Two-sided bounds on the π ionization energies of 1,2-oxaborine

1,2-Oxaborine, C₄H₅BO, is the planar ring O–BH–CH–CH–CH–CH, numbered 1 to 6 in that order. The ring atoms lie on a circle in the yz plane, with z pointing from its centre to O1 and numbers increasing from +z towards +y, and outside bonds are radial. It has O1–B2 = 1.39, B2–C3 = 1.53, C3–C4 = 1.38, C4–C5 = 1.43, C5–C6 = 1.37, C6–O1 = 1.33, B–H = 1.19 and C–H = 1.09 Å. Ĥ is the Coulomb Hamiltonian of 6 π electrons (36 more are frozen) in 6 orbitals: π₁² π₂² π₃² of Hartree–Fock (RHF) in cc-pVDZ, and the 3 virtual π combinations closest to the STO-3G space. Its rounded integrals define a finite-basis problem, not the continuum one. Energies are in eV, with totals counted from E(RHF) = −253.974 Eh. The Fock levels are π₁ −16.50 (66% on O1), π₂ −11.54 (36% on C4), π₃ −8.66 (32% on C3), π₄ 5.01 (30% on C4), π₅ 7.16 (41% on B2) and π₆ 11.71 (25% on C3). Percentages are uncertified weights of orbitals on atoms and, below, of vectors in excitations i → a of the RHF determinant (only the largest are listed).

ψ is the lowest of 175 ¹A′ states (in Cs). Bound the vertical ionization energies I₁ ≤ I₂ ≤ …, counted within each symmetry, to ²A″ states of C₄H₅BO⁺ in the same orbitals, with trial spaces of up to n + 1 holes and n particles (1h, 2h1p, …) and sharp floors under higher levels. Bounds are rounded outwards. Widths are taken from the printed bounds; other table entries, intermediate steps and diagnostics use unrounded values.

As exceptions, the intervals for I + ε and comparisons between bounds come from the printed numbers. In the tables, the Ritz value θ₁ is an upper bound, and so is rounded up.

A converged Temple bound fixes ψ's energy at −1.4473. Counted from there, Ritz values θ_j are upper bounds on I_j. Let W be the Gram matrix of their residuals, with W₁₁ = σ₁². Let β_m be level m + 1, rounded down after an untimed diagonalization and proved by a Cholesky factorization, so that I_(m+1) ≥ β_m. If θ_m < β_m, the eigenvalues of the m×m matrix θ_j δ_jk − W_jk/√((β_m − θ_j)(β_m − θ_k)) are lower bounds on I₁ to I_m (Lehmann; Temple for m = 1).

²A″ has 210 states, beginning with 93% π₃ hole, 87% π₂ hole, 42% π₃² → π₄ and 42% π₁ hole, and β₁ = 11.21, β₂ = 14.42 and β₃ = 15.73. The bare π₃ hole has θ = 8.661 + 1.447, and 26% of its variance is from 2h1p terms; its largest part is 13% π₂² π₃ → π₄². At 2h1p, θ₁ = 9.646, θ₂ = 12.063, W₁₁ = 17.82, W₂₂ = 18.94 and |W₁₂| = 0.8238. Temple gives I₁ ≥ 9.646 − 17.82/(11.21 − 9.646) > −1.76. For m = 2 the diagonal is 9.646 − 17.82/4.774 = 5.91 and 12.063 − 18.94/2.357 = 4.03, and the coupling 0.8238/√(4.774×2.357) = 0.246, so I₁ ≥ 3.99 and I₂ ≥ 5.94.
space | size | ms | θ₁ | σ₁ | I₁ ≥ (m = 1) | I₁ ≥ (m = 2) | I₁ ≥ (m = 3) | I₂ without β₁
1h | 3 | 0.7 | 10.11 | 4.94 | −12.07 | −8.51 | – | [4.48, 12.99]
2h1p | 30 | 0.7 | 9.65 | 4.22 | −1.76 | 3.99 | −32.56 | [6.70, 12.07]
3h2p | 105 | 1 | 8.96 | 1.09 | 8.43 | 8.73 | 8.70 | [10.67, 11.27]
4h3p | 180 | 2 | 8.933 | 0.576 | 8.786 | 8.871 | 8.883 | [11.10, 11.23]
5h4p | 207 | 3 | 8.9265 | 0.0442 | 8.9256 | 8.9261 | 8.9261 | [11.2138, 11.2151]
At 4h3p, m = 3 is 2.9 times as tight as Temple.

The best bounds, including those from β, compare with Koopmans' theorem (ε is the Fock level, as rounded) as follows, for the distinct tabulated levels enclosed to within 2 eV:
state | largest part | I | width/I | Koopmans' −ε | I + ε
1 ²A″ | 93% π₃ hole | [8.9261, 8.9265] | 0.0045% | 8.66 | [0.2661, 0.2665]
2 ²A″ | 87% π₂ hole | [11.2138, 11.2151] | 0.012% | 11.54 | [−0.3262, −0.3249]